O(4) quantum rotors on the zigzag chain

Each site of the infinite zigzag chain (short bonds join i to i + 1, and long bonds i to i + 2) has a unit vector n with 4 components, whose squared angular momentum L² has levels l(l + 2). A site has 2 short bonds and 2 long bonds.
H = ½ Σ L_i² − (3/2) Σ_short n_i·n_j − 0.15 Σ_long n_i·n_j.
Bound the ground-state energy per site, e.

Bounds are rounded outwards (lower ones down, upper ones up). Gaps come from the printed bounds.

Write the coupling as −1.65n·γn, where the matrix γ has 5/11 on short bonds and 1/22 on long bonds. Then −1 ≤ γ ≤ 1, and dropping L² gives e ≥ −1.65. Next give each bond the share |γ_ij| of its ends' kinetic energy. Its ground state is rotation invariant, and there it is |γ_ij| times the pendulum L² − 3.3 cos θ, with cos θ = n_i·n_j, which is tridiagonal on the zonal harmonics C_l, since cos θ C_l = ((l + 2)C_(l+1) + l C_(l−1))/(2l + 2). Its off-diagonal entries are negative, so putting any positive numbers in place of the C_l bounds it by the least ratio of a row's value to its C_l. Successive ratios C_l/C_(l−1) = 0.238, 0.128, 0.079, 0.0579, 1, 1, … give at least −0.7854. The shares add up to ½ per site, so e ≥ −0.393.

Completing a square gives L_i² ≥ div F_i − F_i² for any tangent field F_i. For a matrix B = b(γ), let F_i be the part of (Bn)_i tangent to the sphere, and s = n_i·(Bn)_i. Then L_i² ≥ 3(B_ii − s) + s² − (Bn)_i², and s² − 3s ≥ −9/4. What is left of H is a quadratic form in unit vectors, which its extreme eigenvalue bounds, so
e ≥ (3/2) tr b − 9/8 − ½ max(b² + 3.3γ),
with the trace taken per site and the maximum over −1 ≤ γ ≤ 1. Closed walks, with steps u = 5/11 and v = 1/22, give tr γ² = 2u² + 2v² = 101/242, tr γ³ = 6u²v = 75/1331, tr γ⁴ = 6u⁴ + 24u²v² + 6v⁴ ≈ 0.266, tr γ⁵ = 40u⁴v + 60u²v³ ≈ 0.0788 and tr γ⁶ = 20u⁶ + 210u⁴v² + 180u²v⁴ + 20v⁶ ≈ 0.195, while tr γ = 0.
b = 1.899 − 0.869γ has tr b = 1.899 and b² + 3.3γ = 3.606201 − 0.000462γ + 0.755161γ² ≤ 4.3619, so e ≥ −0.458.
b = 1.97 − 0.916γ − 0.242γ² has tr b = 1.869 and b² + 3.3γ = 3.8809 − 0.30904γ − 0.114424γ² + 0.443344γ³ + 0.058564γ⁴ ≤ 3.9595, so e ≥ −0.302.
b = 1.966 − 0.851γ − 0.251γ² − 0.111γ³ has tr b ≈ 1.85499 and b² + 3.3γ = 3.865156 − 0.046132γ − 0.262731γ² − 0.00925γ³ + 0.251923γ⁴ + 0.055722γ⁵ + 0.012321γ⁶ ≤ 3.8673, so e ≥ −0.277.
The spherical model's b = √(3.696 − 3.3γ) has tr b ≥ 1.8125 by Gauss quadrature, so e ≥ −0.255.

From above, independent rotors with |ψ|² = exp(κ cos θ) have ⟨cos θ⟩ = m(κ) = I₂(κ)/I₁(κ) and energy (3/8)κm − 1.65m². At κ = 1.1, m = 0.2621 and e ≤ −0.005. Let h = 3.3γn. The Jastrow state |ψ|² = exp(½β Σ n·h) has, by parts, the energy ((3/8)β − ½)⟨n·h⟩. Take β = 0.57. Given the neighbours, n·h has the mean |h|m(β|h|). As m(x)/x falls, |h| ≤ 3.3, and ⟨h²⟩ ≥ 4.545 by Griffiths' inequality, ⟨n·h⟩ ≥ (303/220)m(1.881) ≥ 0.5692, and e ≤ −0.162. Let |ψ|² be the distribution of the directions of Gaussian vectors, each component with covariance R = (3.3 + 1.1 − 3.3γ)^(−1/2). Their correlation ρ ≥ 0.2189 and 0.08976 across bonds gives ⟨n_i·n_j⟩ = (9π/32)ρ ₂F₁(½, ½; 3; ρ²) ≥ 0.1941 and 0.07936. The kinetic energy is ⅛ of the Fisher information under rotations, which forgetting the lengths can't raise. So it is at most (3/2)(R_ii (R⁻¹)_ii − 1) ≤ 0.1505, and e ≤ 0.1505 − 3/2 × 0.1941 − 0.15 × 0.07936 ≤ −0.152.

The table collects the lower bounds, by the degree of b. Gaps to −0.162 are relative to the best trial state's |e|, 0.162.
method | e ≥ | gap | seconds
single bonds | −0.393 | 143% | –
degree 1 | −0.458 | 183% | 0.005
degree 2 | −0.302 | 86% | 0.007
degree 3 | −0.277 | 71% | 0.01
degree 5 | −0.259 | 60% | 0.02
degree 8 | −0.255 | 57% | 0.04
square root | −0.255 | 57% | 0.2
So −0.255 ≤ e ≤ −0.162. Second-order perturbation theory gives −(9/4 + 0.0225)/12 ≈ −0.189, which isn't excluded. Spin waves give −1.65 + 3/2 × 1.658 ≈ 0.84, above a trial state.

With the coupling scaled, and the better lower bound's gap relative to the size of the upper bound:
factor | e ≥ (bonds) | e ≥ (square root) | e ≤ | state | gap
1/8 | −0.00708 | −0.00400 | −0.00294 | Jastrow | 36%
1/4 | −0.0281 | −0.0161 | −0.0116 | Jastrow | 39%
1/2 | −0.1090 | −0.0649 | −0.0452 | Jastrow | 44%
2 | −1.25 | −0.91 | −0.59 | Gaussian | 54%
4 | −3.42 | −2.76 | −2.12 | product | 30%
16 | −19.38 | −17.58 | −16.44 | product | 6.9%